Ground-state bootstrap of coupled anharmonic modes

On the whole of ℝ², with ħ = 1, H = 0.5p_x² + p_y² + V and
  V = x⁴ − 0.5y² + 0.1y⁴ + 0.1x²y + 0.25xy² − 0.1y.
Bound the ground energy E₀ on both sides.

Bounds, including derived ones, are rounded outwards (lower ones down, upper ones up). Widths, growth factors and percentages come from the printed numbers, and keep two significant digits.

The partial derivatives of V are
  V_x = 4x³ + 0.2xy + 0.25y²
  V_y = 0.4y³ + 0.1x² + 0.5xy − y − 0.1
Stationarity, ⟨[H, O]⟩ = 0, gives
  O = xp_x: ⟨p_x²⟩ = 4⟨x⁴⟩ + 0.2⟨x²y⟩ + 0.25⟨xy²⟩
  O = yp_y: ⟨p_y²⟩ = 0.2⟨y⁴⟩ + 0.05⟨x²y⟩ + 0.25⟨xy²⟩ − 0.5⟨y²⟩ − 0.05⟨y⟩
  O = p_x: 4⟨x³⟩ + 0.2⟨xy⟩ + 0.25⟨y²⟩ = 0
  O = p_y: 0.4⟨y³⟩ + 0.1⟨x²⟩ + 0.5⟨xy⟩ − ⟨y⟩ − 0.1 = 0
So E₀ = ⟨ε⟩, with ε = 3x⁴ + 0.3y⁴ + 0.25x²y + 0.625xy² − y² − 0.15y.

Every state has ⟨O†O⟩ ≥ 0, and the ground state also has ⟨O†[H, O]⟩ ≥ 0, as O cannot lower its energy. For O = ∂_x + W, with a polynomial W, these are ⟨P⟩ ≥ 0 and ⟨N⟩ ≥ 0, where
  P = xV_x + W² − W_x, N = ½V_xx − 2WV_x + 0.5W_x² + W_y², and likewise in the other variables, with their own ⟨p²⟩ from above as the first term of P.

From below:
  O = ∂_x − 0.2 + 1.2x − 0.5x² + 0.2y²: P₁ = 4.25x⁴ − 0.2x²y² + 0.04y⁴ − 1.2x³ + 0.2x²y + 0.73xy² + 1.64x² − 0.08y² + 0.52x − 1.16
  O = ∂_y − 0.2 + 0.1x + 0.2y + 0.3x²: P₂ = 0.09x⁴ + 0.2y⁴ + 0.06x³ + 0.17x²y + 0.25xy² − 0.11x² + 0.04xy − 0.46y² − 0.04x − 0.13y − 0.16
  ε − 0.5P₁ − P₂ = 0.785x⁴ + 0.1x²y² + 0.08y⁴ + 0.54x³ − 0.02x²y + 0.01xy² − 0.71x² − 0.04xy − 0.5y² − 0.22x − 0.02y + 0.74
This equals −0.22 + vᵀGv, where the positive pivots of G's Gaussian elimination show that it is a sum of squares:
  v = (y², x², y, x, 1), G = [0.08, 0.05, 0, 0.005, −0.256; 0.05, 0.785, −0.01, 0.27, −0.432; 0, −0.01, 0.012, −0.02, −0.01; 0.005, 0.27, −0.02, 0.154, −0.11; −0.256, −0.432, −0.01, −0.11, 0.96], pivots ≈ 0.080, 0.75, 0.012, 0.036, 0.019
Hence E₀ ≥ −0.22.

From above:
  O = ∂_x + 2.7x: N₃ = −21.6x⁴ − 1.08x²y − 1.35xy² + 6x² + 0.1y + 3.645
  O = ∂_y + 0.9y: N₄ = −0.72y⁴ − 0.18x²y − 0.9xy² + 2.4y² + 0.25x + 0.18y + 0.31
  −ε − 0.18N₃ − 0.42N₄ + 0.05V_x − 0.01V_y = 0.888x⁴ + 0.0024y⁴ + 0.2x³ + 0.02x²y − 0.004xy² − 0.004y³ − 1.081x² + 0.005xy + 0.0045y² − 0.105x + 0.0664y − 0.7853
This equals −1.23 + vᵀGv:
  v = (y², x², y, x, 1), G = [0.0024, 0, −0.002, −0.002, −0.009; 0, 0.888, 0.01, 0.1, −0.55; −0.002, 0.01, 0.0225, 0.0025, 0.0332; −0.002, 0.1, 0.0025, 0.019, −0.0525; −0.009, −0.55, 0.0332, −0.0525, 0.4447], pivots ≈ 0.0024, 0.89, 0.021, 0.0061, 0.020
Hence E₀ ≤ 1.23.

Give weight 1 to x and y and weight 2 to each momentum. Both conditions, for all O up to a total weight, and stationarity, for products of two such O, form a semidefinite program in the moments. Its least and greatest ⟨H⟩ bound E₀, and its duals are checked exactly. The width between the bounds is relative to the zero-point energy, E₀ − min V ≈ 1.64.

constraints | free moments | lower | upper | width | seconds
⟨V⟩ with position moments only | 14 | −1.0503 | none | — | 0.01
weight 2, without ⟨O†[H, O]⟩ ≥ 0 | 11 | −0.11 | none | — | 0.02
weight 2 (8 operators) | 17 | −0.11 | 1.16 | 0.77 | 0.04
weight 3 (16 operators) | 35 | 0.558 | 0.80 | 0.15 | 0.09
weight 4 (30 operators) | 52 | 0.58740 | 0.632 | 0.027 | 0.4
weight 5 (50 operators) | 85 | 0.5877656 | 0.58827 | 3.1×10⁻⁴ | 2
weight 6 (80 operators) | 115 | 0.58776946 | 0.5877714 | 1.2×10⁻⁶ | 13
weight 7 (120 operators) | 167 | 0.58776954 | 0.58776956 | 1.2×10⁻⁸ | 61

Trial states give E₀ ≤ 0.602 (Hartree product) and E₀ ≤ 0.58776955 (44 oscillator states a variable). The bootstrap's upper bound passes the first at weight 5.

With constraints left out at weight 5, each bound's distance from the opposite end of the best interval, [0.58776954, 0.58776955], grows by the factor in brackets:

restriction | lower | upper
no product of two momenta | 0.58737 (×100) | 0.634 (×92)
no O above weight 2 mixes variables | 0.58706 (×180) | 0.608 (×40)
⟨O†[H, O]⟩ ≥ 0 only to weight 4, stationarity kept | 0.58740 (×94) | 0.632 (×88)
⟨O†O⟩ only to weight 4 | 0.587720 (×13) | 0.5953 (×15)
no O of weight 5 acts on x | 0.587727 (×11) | 0.5899 (×4.3)

The same constraints bound other means. The further columns are uncertified.

mean of | certified at weight 5 | a loose optimum at weight 2, without ⟨O†[H, O]⟩ ≥ 0 | Hartree product state
x | [−0.12864, −0.12858] | −0.16 | −0.13
y | [0.3498, 0.3517] | 0.020 | 0.35
x² | [0.30198, 0.30201] | 0.40 | 0.30
y² | [1.62323, 1.62401] | 2.85 | 1.59
xy | [−0.06244, −0.06213] | 0.024 | −0.045
x⁴ | [0.24299, 0.24302] | 0.20 | 0.24
p_x² | [0.91300, 0.91305] | 0.67 | 0.91

The variance of x is at least 0.285, so the dipole sum rule makes its polarizability at least 4 × 0.285² ≥ 0.324. A Gaussian with variances 0.27 and 1.1, centred at (−0.09, 0.21), gives E₀ ≤ 0.702, above the best upper bound by 7.0% of the zero-point energy. The harmonic approximation min V + ½Σω, with min V ≈ −1.050 and ω ≈ 1.80, 2.43, gives 1.065, which is provably too high.